The vorticity at which a superconducting ring nucleates in a non-uniform field

The linearized Ginzburg–Landau operator H = (−i∇ − A)² + 4r² acts on the continuum ring 1/3 < r < 1, with ∂ψ/∂r = 0 at r = 1/3 and ∂ψ/∂r = 0 at r = 1. The field is B = 2 + 4r², in the hole too, plus a line of 0.5 flux quanta at the centre, so A_φ = 0.5/r + r + r³. Which angular factor e^(imφ) has the lowest level E, and what is E?

Bounds, including those on the potential, are rounded outwards (lower ones down, upper ones up). Gaps come from the printed numbers.

The enclosed flux is Φ = 0.5 + r² + r⁴ quanta, and sector m has the potential (m − Φ)²/r² + 4r². Since 101/162 ≤ Φ ≤ 2.5, any m < 0 or m > 3 has a higher potential everywhere than the nearer of those two, and can't be lowest. Put r = 1/3 + (2/3)x and call the radial function f(x). For f > 0 obeying the boundary conditions, a sector's lowest level lies within the range of Hf/f (Barta). When its numerator and denominator are expanded in x^j(1 − x)^(n − j), with n the larger degree, Hf/f is a weighted mean of the ratios of their coefficients. Numerical solutions suggest separating the sectors at 3.8.

The potential alone exceeds 4.2 for m = 3.

m = 1: Hf = [−(6561 + 26244x + 26244x²)f″ − (13122 + 26244x)f′ + (5017 − 368x + 24208x² + 54784x³ + 42496x⁴ + 20992x⁵ + 11776x⁶ + 4096x⁷ + 1024x⁸)f]/(2916 + 11664x + 11664x²), with f′(1) = 0 and f′(0) = 0.
  f = 5 − 2x² + x⁴, f′ = −4x + 4x³,
  Hf/f = (51329 + 155624x + 242226x² − 92760x³ − 250823x⁴ − 4976x⁵ − 1904x⁶ + 33280x⁷ + 24064x⁸ + 12800x⁹ + 9728x¹⁰ + 4096x¹¹ + 1024x¹²)/(14580 + 58320x + 52488x² − 23328x³ − 20412x⁴ + 11664x⁵ + 11664x⁶).
The ratios are 51329/14580 ≈ 3.52, 771572/233280 ≈ 3.31, 5341804/1656288 ≈ 3.23, 22181200/6916752 ≈ 3.21, 60900322/18971496 ≈ 3.21, 115724688/36100080 ≈ 3.21, 155342124/49000464 ≈ 3.17, 147775320/47950704 ≈ 3.08, 98373609/33700212 ≈ 2.92, 44429148/16667856 ≈ 2.67, 12877056/5540400 ≈ 2.32, 2187000/1119744 ≈ 1.95, 183708/104976 ≈ 1.75, all below 3.8.

m = 0: Hf = [−(6561 + 26244x + 26244x²)f″ − (13122 + 26244x)f′ + (11497 + 28144x + 63088x² + 75520x³ + 52864x⁴ + 20992x⁵ + 11776x⁶ + 4096x⁷ + 1024x⁸)f]/(2916 + 11664x + 11664x²).
  f = 6 − 3x² + 2x³, f′ = −6x + 6x²,
  Hf/f = (108348 + 326328x + 265305x² − 80710x³ + 184208x⁴ + 25568x⁵ + 63104x⁶ + 67328x⁷ + 12800x⁸ + 11264x⁹ + 5120x¹⁰ + 2048x¹¹)/(17496 + 69984x + 61236x² − 29160x³ − 11664x⁴ + 23328x⁵).
The ratios are 108348/17496 ≈ 6.19, 1518156/262440 ≈ 5.78, 9487725/1723356 ≈ 5.51, 34869215/6558084 ≈ 5.32, 84003708/16131312 ≈ 5.21, 139926420/27048816 ≈ 5.17, 165284982/31696920 ≈ 5.21, 139276098/26086536 ≈ 5.34, 82674432/14854104 ≈ 5.57, 33271560/5604552 ≈ 5.94, 8290917/1268460 ≈ 6.54, 990711/131220 ≈ 7.55, all above 3.8.

m = 2: Hf = [−(6561 + 26244x + 26244x²)f″ − (13122 + 26244x)f′ + (51025 − 28880x − 14672x² + 34048x³ + 32128x⁴ + 20992x⁵ + 11776x⁶ + 4096x⁷ + 1024x⁸)f]/(2916 + 11664x + 11664x²).
  f = 3 + 8x² − 18x³ + 21x⁴ − 14x⁵ + 4x⁶, f′ = 16x − 54x² + 84x³ − 70x⁴ + 24x⁵,
  Hf/f = (48099 − 7908x + 1413944x² − 2674474x³ + 231929x⁴ + 4999818x⁵ − 3799340x⁶ + 406816x⁷ − 141248x⁸ − 51968x⁹ + 16384x¹⁰ − 13312x¹¹ + 11264x¹² + 2048x¹³ + 4096x¹⁴)/(8748 + 34992x + 58320x² + 40824x³ − 55404x⁴ − 5832x⁵ + 93312x⁶ − 116640x⁷ + 46656x⁸).
The ratios are 48099/8748 ≈ 5.498, 665478/157464 ≈ 4.226, 5688149/1309284 ≈ 4.344, 31184066/6654312 ≈ 4.686, 110018430/23007240 ≈ 4.782, 261930696/57048624 ≈ 4.591, 444513598/104456952 ≈ 4.255, 566609892/143502192 ≈ 3.948, 566763183/148783068 ≈ 3.809, 453657078/115957656 ≈ 3.912, 284423481/66895956 ≈ 4.252, 131025114/27696168 ≈ 4.731, 40007520/7779888 ≈ 5.142, 6832188/1329696 ≈ 5.138, 446148/104976 ≈ 4.250, all above 3.8.

So the ground state has m = 1. Polynomials fitted to flatten Hf/f about the numerical energies, checked exactly, for it and for m = 2, which lies about 1.71 higher:
degree | E ≥ | E ≤ | m = 2 level ≥ | ≤ | E's gap/splitting | seconds
3 | 2.3 | 3.9 | 1.4 | 10.5 | 0.94 | 0.01
4 | 2.69 | 2.92 | 2.8 | 6.5 | 0.13 | 0.02
6 | 2.770 | 2.805 | 4.21 | 4.82 | 0.020 | 0.02
8 | 2.7844 | 2.7892 | 4.456 | 4.536 | 0.0028 | 0.02
11 | 2.78663 | 2.78680 | 4.4930 | 4.4961 | 9.9e-5 | 0.02
15 | 2.7867117 | 2.7867132 | 4.494496 | 4.494528 | 8.8e-7 | 0.04

The candidate sectors' lowest levels are about 5.828 (m = 0), 2.787 (m = 1), 4.495 (m = 2) and 9.103 (m = 3). The commutator bound H ≥ B + 4r² would claim 26/9, which is false here: it omits a boundary term.

The lowest sector as B is scaled, with the flux line fixed:
factor | m | lower | upper
0.3 | 1 | 2.4986 | 2.4987
0.55 | 1 | 2.4371 | 2.4372
0.85 | 1 | 2.6068 | 2.6069
1 | 1 | 2.7867 | 2.7868
1.1 | 1 | 2.9399 | 2.9400
So E is lower at factor 0.55 than at 0.3, although the field is stronger.